A particle in a polyomino of 13 squares

· · A · · · ·
· B C D E F G
H I J K L M ·

A to M are unit squares. Bound the lowest eigenvalue λ of the continuum −∇² in the lettered region, with ψ = 0 on its walls. How is the kinetic energy shared between the directions?

Bounds, including the ranges in percent, are rounded outwards (lower ones down, upper ones up). Gaps and those ranges come from the printed bounds.

Enlarging the region lowers λ, so the enclosing 7×3 box gives λ ≥ π²(1/49 + 1/9) ≥ 1.298. Rounding it into a disc of the same area 13 also lowers it (Faber–Krahn), so λ ≥ 2.4048²π/13 ≥ 1.397. Along a wall-to-wall chord of length ℓ, the kinetic energy is at least π²/ℓ² per unit probability. Summed over the axis-parallel chords through a point, 1/ℓ² is 1/36 + 1/9 = 5/36 in C and J; 1/36 + 1/4 = 5/18 in B, D, E, F, I, K, L and M; 1/36 + 1 = 37/36 in G and H; 1/9 + 1 = 10/9 in A. So λ ≥ 5π²/36 ≥ 1.370.

The inscribed 5×2 rectangle BCDEFIJKLM gives λ ≤ 29π²/100 ≤ 2.863. A better trial state mixes the normalized ground states of three rectangles, each extended by zero: u₁ on BCDEFIJKLM (5×2, level 2.863), u₂ on BCDEFG (6×1, level 10.15) and u₃ on ACJ (1×3, level 10.97). Where they overlap, (∫uᵢuⱼ, ∫∇uᵢ·∇uⱼ) is (0.570, 1.57) for u₁u₂; (0.369, 0.552) for u₁u₃; (0.261, 0.359) for u₂u₃. These are rounded to the safe side, and ψ = 50u₁ + u₂ + 3u₃ has ∫ψ² ≥ 2679.266 and ∫|∇ψ|² ≤ 7591.134, so λ ≤ 2.834.

Hersch's method gives each shared edge its own number p, and adds p∫ψ² over that edge to the energy on one side and −p∫ψ² on the other, which changes nothing in total. Each square then separates into intervals with these Robin coefficients at their ends (∞ at walls), and λ is at least the lowest square's level. The table gives each interval's two coefficients and its ground state, with rounded constants and coordinates measured within the square, and adds up the exact levels, each rounded down.

square | x ends: ground state | y ends: ground state | level ≥
A | (∞, ∞): sin(πx) | (−2.71, ∞): sinh(2.68(1−y)) | 9.869 − 7.209 = 2.660
B | (∞, −0.96): sin(0.345x) | (0.02, ∞): sin(1.58(1−y)) | 0.119 + 2.507 = 2.626
C | (0.96, 0.28): cos(1.02x − 0.75) | (0.15, 2.71): sin(1.26(1−y) + 0.43) | 1.043 + 1.576 = 2.619
D | (−0.28, 0.33): sinh(0.204(1−x) + 0.72) | (0.1, ∞): sin(1.63(1−y)) | −0.042 + 2.663 = 2.621
E | (−0.33, 0.82): sin(0.434(1−x) + 0.49) | (−0.01, ∞): sin(1.56(1−y)) | 0.188 + 2.447 = 2.635
F | (−0.82, 2.71): sinh(0.453(1−x) + 0.17) | (0.19, ∞): sin(1.68(1−y)) | −0.205 + 2.833 = 2.628
G | (−2.71, ∞): sinh(2.68(1−x)) | (∞, ∞): sin(πy) | −7.209 + 9.869 = 2.660
H | (∞, −2.71): sinh(2.68x) | (∞, ∞): sin(πy) | −7.209 + 9.869 = 2.660
I | (2.71, −0.64): sin(0.444x + 0.16) | (∞, −0.02): sin(1.56y) | 0.197 + 2.427 = 2.624
J | (0.64, −0.04): cos(0.690x − 0.75) | (∞, −0.15): sin(1.47y) | 0.476 + 2.158 = 2.634
K | (0.04, 0.36): cos(0.604x − 0.066) | (∞, −0.1): sin(1.50y) | 0.364 + 2.263 = 2.627
L | (−0.36, 0.81): sin(0.371(1−x) + 0.43) | (∞, 0.01): sin(1.58y) | 0.137 + 2.487 = 2.624
M | (−0.81, ∞): sin(0.741(1−x)) | (∞, −0.19): sin(1.44y) | 0.548 + 2.072 = 2.620

Hence λ ≥ 2.619, set by C. Subdividing tightens this. Each row below uses the optimal p on its grid for the lower bound, and Rayleigh–Ritz with piecewise biquadratic functions for the upper one. Graded parts grow as 1:3:5:… from both ends.

parts per side | numbers p | functions | lower | upper | gap/upper | time
1 | 16 | 33 | 2.626 | 2.745 | 4.3% | 8 ms
2 equal | 84 | 169 | 2.653 | 2.720 | 2.5% | 20 ms
4 equal | 376 | 753 | 2.681 | 2.714 | 1.2% | 40 ms
8 equal | 1584 | 3169 | 2.696 | 2.711 | 0.55% | 0.1 s
8 graded | 1584 | 3169 | 2.7030 | 2.7096 | 0.24% | 0.1 s
16 graded | 6496 | 12993 | 2.7074 | 2.7093 | 0.070% | 0.6 s

The certificate's 2.619 closes 93% of the gap between Faber–Krahn's 1.397 and the upper bound 2.7093.

Let T be the ground state's kinetic energy along the x axis. Multiplying that term by t is the same as dividing lengths along the axis by √t, and the new level is at most 2.7093 + (t − 1)T.

t | lower | upper | hence
0.25 | 2.1059 | 2.1116 | T ≤ 0.805
0.64 | 2.5200 | 2.5240 | T ≤ 0.526
0.81 | 2.6153 | 2.6188 | T ≤ 0.495
1.21 | 2.7969 | 2.8000 | T ≥ 0.417
1.44 | 2.8897 | 2.8928 | T ≥ 0.410
4 | 3.7910 | 3.7951 | T ≥ 0.360

With 2.7074 ≤ λ ≤ 2.7093, T is 15% to 19% of λ along x (the best trial state has 16.6%).